Charge transfer with three strictly correlated electrons on 5 sites of a body-centred cubic lattice

A finite lattice model has three electrons, at most one per site. With coordinates in units of 1/√3, the sites are A (3,1,0), B (0,0,1), C (2,2,1), D (1,1,2), E (3,1,2). The Coulomb pair energy 120/r is rounded to w = 120, 104, 73, 63 at squared distances r² = 1, 4/3, 8/3, 11/3. For 0 ≤ x ≤ 0.7 the mean occupations are ρ = A 1 − x, B 0.4, C 0.4, D 0.3 + x, E 0.9. A plan is a mixture of configurations (lists of occupied sites) with these means, and V(x) is the least mean repulsion of any plan.

The pair energies are
   B   C   D   E
A 63 120  73 104
B     73 120  63
C        120 120
D            104

Lower bounds. For a potential u on the sites, let c be the least of repulsion minus summed u over the 10 configurations. Averaging over a plan gives V(x) ≥ c + Σ u_i ρ_i(x), a line of slope u_D − u_A. Each u below is optimal at the stated x, and a configuration that attains c is in brackets.
1. At x = 0, u = (88, 0, 114, 51, 88) has c = 256 − 202 = 54 (ABC) and Σuρ = 228.1 − 37x, so V ≥ 282.1 − 37x.
2. At x = 0.7, u = (0, 6, 63, 94, 37) has c = 281 − 131 = 150 (ADE) and Σuρ = 89.1 + 94x, so V ≥ 239.1 + 94x.
3. Lines 1 and 2 cross at x ≈ 0.33, where u = (25, 0, 57, 57, 25) has c = 256 − 82 = 174 (ABC) and Σuρ = 87.4 + 32x, so V ≥ 261.4 + 32x.
4. Lines 2 and 3 cross at x ≈ 0.36, where u = (0, 0, 57, 82, 25) has c = 256 − 82 = 174 (ABD) and Σuρ = 69.9 + 82x, so V ≥ 243.9 + 82x.

Upper bounds. At both ends, and wherever the highest line changes, a plan attains it:
x = 0: 0.3 ABE + 0.3 ACE + 0.3 ADE + 0.1 ABC costs 0.3·230 + 0.3·344 + 0.3·281 + 0.1·256 = 282.1.
Lines 1 and 3, x = 20.7/69 = 0.3: 0.6 ADE + 0.3 BCE + 0.1 ABC costs 0.6·281 + 0.3·256 + 0.1·256 = 271.
Lines 3 and 4, x = 17.5/50 = 0.35: 0.55 ADE + 0.35 BCE + 0.05 ABD + 0.05 ACD costs 0.55·281 + 0.35·256 + 0.05·256 + 0.05·313 = 272.6.
Lines 4 and 2, x = 4.8/12 = 0.4: 0.6 ADE + 0.3 BCE + 0.1 BCD costs 0.6·281 + 0.3·256 + 0.1·313 = 276.7.
x = 0.7: 0.3 ADE + 0.3 BDE + 0.3 CDE + 0.1 BCD costs 0.3·281 + 0.3·287 + 0.3·344 + 0.1·313 = 304.9.
Mixing neighbouring plans attains it in between, so V is exact throughout. Its greatest sag below its end-to-end chord is 20.9, and relative to that the largest gap was 9.3% with 2 lines and 2.3% with 3.

At a kink two potentials are optimal, so their difference stops a combination of counts n from fluctuating:
x | slope | in every optimal plan
0.3 | −37 → 32 | 23n(D) + 21n(B) + 2n(C) = 23, and also n(BD) = 1
0.35 | 32 → 82 | n(D) − n(A) = 0
0.4 | 82 → 94 | n(DE) − n(A) = 1
For any bias b between −37 and 32, V(x) − bx is least at x = 0.3.